Barta's bound for the Heisenberg model on a 10-site fragment of the simple cubic lattice

For 10 spins 1/2, H = Σ Sᵢ·Sⱼ over 12 bonds: 1–2, 1–4, 2–3, 2–6, 3–8, 4–6, 4–9, 5–6, 6–7, 6–8, 6–10, 9–10. Bound the lowest energy E with total Sᶻ = 1, and the step from E to the lowest energy with Sᶻ = 2.

Bounds are rounded outwards (lower ones down, upper ones up) unless marked “about”. Errors and the step's range come from the printed bounds.

Rotating the sublattice {1,3,6,9} by π about z (Marshall) makes every exchange element −1/2, so E ≥ min Hψ/ψ for any ψ > 0 on the 210 configurations with 4 spins down. By Lieb–Mattis the ground state has spin (6 − 4)/2 = 1, so E is its energy. If a counts antiparallel bonds, ψ = 1 has Hψ/ψ = 3 − a. As a is at most 12 and averages 12×2×4×6/(10×9) = 32/5, −9 ≤ E ≤ −3.400.

Take ψ = tᵃ with t = 1.26. Exchanging an antiparallel bond's spins adds −½t^(the change in a) to the diagonal energy. The worst configuration at each a:
a | configurations | down spins of the worst | Hψ/ψ
12 | 1 | {1,3,6,9} | −3 − ½(2t⁻² + 4t⁻³ + 2t⁻⁵ + 2t⁻⁶ + 2t⁻⁷) ≥ −5.393
10 | 3 | {1,6,8,9} | −2 − ½(t² + t⁻¹ + t⁻² + 5t⁻³ + t⁻⁴ + t⁻⁵) ≥ −5.112
9 | 16 | {2,6,8,9} | −1.5 − ½(t + 1 + 5t⁻¹ + 2t⁻²) ≥ −5.245
8 | 24 | {2,4,6,8} | −1 − ½(t² + 3t + 1 + 3t⁻¹) ≥ −5.375
7 | 46 | {2,6,8,10} | −0.5 − ½(t³ + t² + 3t + 1 + t⁻¹) ≥ −5.081
6 | 63 | {2,3,5,9} | −½(2t³ + t² + 2t + 1) ≥ −4.555
5 | 40 | {1,2,3,9} | 0.5 − ½(t⁷ + t² + t + 1 + t⁻¹) ≥ −4.342
4 | 15 | {3,8,9,10} | 1 − ½(2t⁴ + 2t³) ≥ −3.521
3 | 2 | {1,2,3,8} | 1.5 − ½(t⁵ + t⁴ + t³) ≥ −2.349
So E ≥ −5.393. Raising t worsens the row a = 8, and lowering it a = 12. Numerically, those values of a hold 10% and 30% of the true state's weight.

For comparison, H is the sum of the stars of 2 and 6 bonds around {1,3,6,9}, with the minima −(2 + 2)/4 and −(6 + 2)/4, so E ≥ −3×1 − 2 = −5.

The eigenvector certifies −4.60265 ≤ E ≤ −4.60264. Barta's and Rayleigh's bounds, each optimized, with parameters counted after symmetry and errors relative to that upper end:
  tᵃ (1 parameter): −5.379 (17%) and −4.250 (7.7%)
  a factor per bond and site (11 parameters): −4.839 (5.1%) and −4.556 (1.0%)
  + pairs at distance 2 (20 parameters): −4.728 (2.7%) and −4.590 (0.27%)
  + all pairs (21 parameters): −4.720 (2.5%) and −4.5934 (0.20%)
Rayleigh's best t is about 1.435, and at its unrounded value Barta's bound is about −8.3.

With 3 spins down, such functions give [−3.96, −3.81]. So by them alone the step lies between −3.96 + 4.5934 = 0.6334 and −3.81 + 4.72 = 0.91. That sector's eigenvector certifies [−3.82934, −3.82933], and the two eigenvectors narrow the difference to [0.7733, 0.77332].